A local energy with a node for a quadratic-plus-sextic potential in four dimensions

(a) A particle in four dimensions has H = −∇² + V with V = r⁶/2 + r²/4 (ħ²/2m = 1). E₀ < E₁ < … are its levels among radial states. Bound the excited level E₁.
(b) As in (a), with V = r⁶/2 + 2r².
(c) As in (a), with V = r⁶/2 + 4r².

Bounds are rounded outwards (lower ones down, upper ones up). Gaps and percentages come from the rounded numbers as printed.

(a) Here ∇²ψ = ψ″ + 3ψ′/r, with weight r³.

Let ξ = P exp(−∫W dr) have one node. States that vanish at ξ's node form a subspace of codimension one, on which Barta's argument works on each side, so E₁ ≥ inf U with U = Hξ/ξ = V + div W − W² + (2WP′ − ∇²P)/P and div W = W′ + 3W/r. W is chosen to cancel the pole, and primes mean d/dr.

Take P = r² − 1 and W = 2r. Then
  2WP′ − ∇²P = 8r² − 8 = 8(r² − 1)
  V + div W − W² = r⁶/2 − 15r²/4 + 8
  U = r⁶/2 − 15r²/4 + 16
  U − 12 = r⁶/2 − 15r²/4 + 4 = (r² − 3/2)²(r²/2 + 15/16) + (9/16)(r² − 11/6)² ≥ 0
so E₁ ≥ 12.

Upper bound. The eigenvalues of H on any two-dimensional subspace, its Ritz values, lie above E₀ and E₁ in turn. Take φ = √r·e^(−3r²/2) and the orthogonal χ = (r² − 5/6)φ. Matrix elements are taken as (g, Hh) = ∫(g′h′ + Vgh). Averaging over the normalized φ², ⟨rⁿ⁺²⟩/⟨rⁿ⟩ = (n + 5)/6, so ⟨1/r²⟩ = 2, ⟨r²⟩ = 5/6, ⟨r⁴⟩ = 35/36, ⟨r⁶⟩ = 35/24, ⟨r⁸⟩ = 385/144 and ⟨r¹⁰⟩ = 5005/864. Then
  (φ, Hφ) = ⟨r⁶/2 + 37r²/4 − 3 + 1/(4r²)⟩ = 35/48 + 185/24 − 3 + 1/2 = 95/16
  (φ, Hχ) = ⟨r⁸/2 − 5r⁶/12 + 37r⁴/4 − 401r²/24 + 15/4 − 5/(24r²)⟩ = 385/288 − 175/288 + 1295/144 − 2005/144 + 15/4 − 5/12 = −125/144
  (χ, Hχ) = ⟨r¹⁰/2 − 5r⁸/6 + 691r⁶/72 − 365r⁴/12 + 3985r²/144 − 25/6 + 25/(144r²)⟩ = 5005/1728 − 1925/864 + 24185/1728 − 12775/432 + 19925/864 − 25/6 + 25/72 = 3745/864
  ‖χ‖² = ⟨r⁴ − 5r²/3 + 25/36⟩ = 35/36 − 25/18 + 25/36 = 5/18
The Ritz values solve (E − 95/16)(E − 749/48) = 3125/1152, so E₀ ≤ 517/48 − √((29/6)² + 3125/1152) < 5.67 and E₁ ≤ 517/48 + √((29/6)² + 3125/1152) < 15.88.

So 12.00 ≤ E₁ ≤ 15.88, a gap of 39% of the spacing E₁ − E₀ (9.96). Numerically (uncertified) E₁ ≈ 15.514. On the same scale the lower bound misses it by 35%, and the upper by 3.7%.

(b) Take P = r² − 3/4 and W = 8r/3. Then
  2WP′ − ∇²P = 32r²/3 − 8 = (32/3)(r² − 3/4)
  V + div W − W² = r⁶/2 − 46r²/9 + 32/3
  U = r⁶/2 − 46r²/9 + 64/3
  U − 15 = r⁶/2 − 46r²/9 + 19/3 = (1/2)r²(r² − 2)² + 2(r² − 16/9)² + 1/81 ≥ 0
so E₁ ≥ 15.

Upper bound. Take φ = e^(−3r²/2) and the orthogonal χ = (r² − 2/3)φ. Averaging over the normalized φ², ⟨rⁿ⁺²⟩/⟨rⁿ⟩ = (n + 4)/6, so ⟨r²⟩ = 2/3, ⟨r⁴⟩ = 2/3, ⟨r⁶⟩ = 8/9, ⟨r⁸⟩ = 40/27 and ⟨r¹⁰⟩ = 80/27. Then
  (φ, Hφ) = ⟨r⁶/2 + 11r²⟩ = 4/9 + 22/3 = 70/9
  (φ, Hχ) = ⟨r⁸/2 − r⁶/3 + 11r⁴ − 40r²/3⟩ = 20/27 − 8/27 + 22/3 − 80/9 = −10/9
  (χ, Hχ) = ⟨r¹⁰/2 − 2r⁸/3 + 101r⁶/9 − 80r⁴/3 + 152r²/9⟩ = 40/27 − 80/81 + 808/81 − 160/9 + 304/27 = 320/81
  ‖χ‖² = ⟨r⁴ − 4r²/3 + 4/9⟩ = 2/3 − 8/9 + 4/9 = 2/9
The Ritz values solve (E − 70/9)(E − 160/9) = 50/9, so E₀ ≤ 115/9 − √(5² + 50/9) = 115/9 − 5√11/3 < 7.26 and E₁ ≤ 115/9 + √(5² + 50/9) = 115/9 + 5√11/3 < 18.31.

So 15.00 ≤ E₁ ≤ 18.31, a gap of 31% of the spacing E₁ − E₀ (10.6). Numerically (uncertified) E₁ ≈ 17.852. On the same scale the lower bound misses it by 27%, and the upper by 4.3%.

(c) Take P = r² − 2/3 and W = 3r. Then
  2WP′ − ∇²P = 12r² − 8 = 12(r² − 2/3)
  V + div W − W² = r⁶/2 − 5r² + 12
  U = r⁶/2 − 5r² + 24
  U − 143/8 = r⁶/2 − 5r² + 49/8 = (1/2)r²(r² − 2)² + 2(r² − 7/4)² ≥ 0
so E₁ ≥ 143/8 > 17.87.

Upper bound. Take φ = e^(−3r²/2) and the orthogonal χ = (r² − 2/3)φ. Averaging over the normalized φ², ⟨rⁿ⁺²⟩/⟨rⁿ⟩ = (n + 4)/6, so ⟨r²⟩ = 2/3, ⟨r⁴⟩ = 2/3, ⟨r⁶⟩ = 8/9, ⟨r⁸⟩ = 40/27 and ⟨r¹⁰⟩ = 80/27. Then
  (φ, Hφ) = ⟨r⁶/2 + 13r²⟩ = 4/9 + 26/3 = 82/9
  (φ, Hχ) = ⟨r⁸/2 − r⁶/3 + 13r⁴ − 44r²/3⟩ = 20/27 − 8/27 + 26/3 − 88/9 = −2/3
  (χ, Hχ) = ⟨r¹⁰/2 − 2r⁸/3 + 119r⁶/9 − 88r⁴/3 + 160r²/9⟩ = 40/27 − 80/81 + 952/81 − 176/9 + 320/27 = 368/81
  ‖χ‖² = ⟨r⁴ − 4r²/3 + 4/9⟩ = 2/3 − 8/9 + 4/9 = 2/9
The Ritz values solve (E − 82/9)(E − 184/9) = 2, so E₀ ≤ 133/9 − √((17/3)² + 2) = 133/9 − √307/3 < 8.94 and E₁ ≤ 133/9 + √((17/3)² + 2) = 133/9 + √307/3 < 20.62.

So 17.87 ≤ E₁ ≤ 20.62, a gap of 24% of the spacing E₁ − E₀ (11.5). Numerically (uncertified) E₁ ≈ 20.400. On the same scale the lower bound misses it by 22%, and the upper by 1.9%.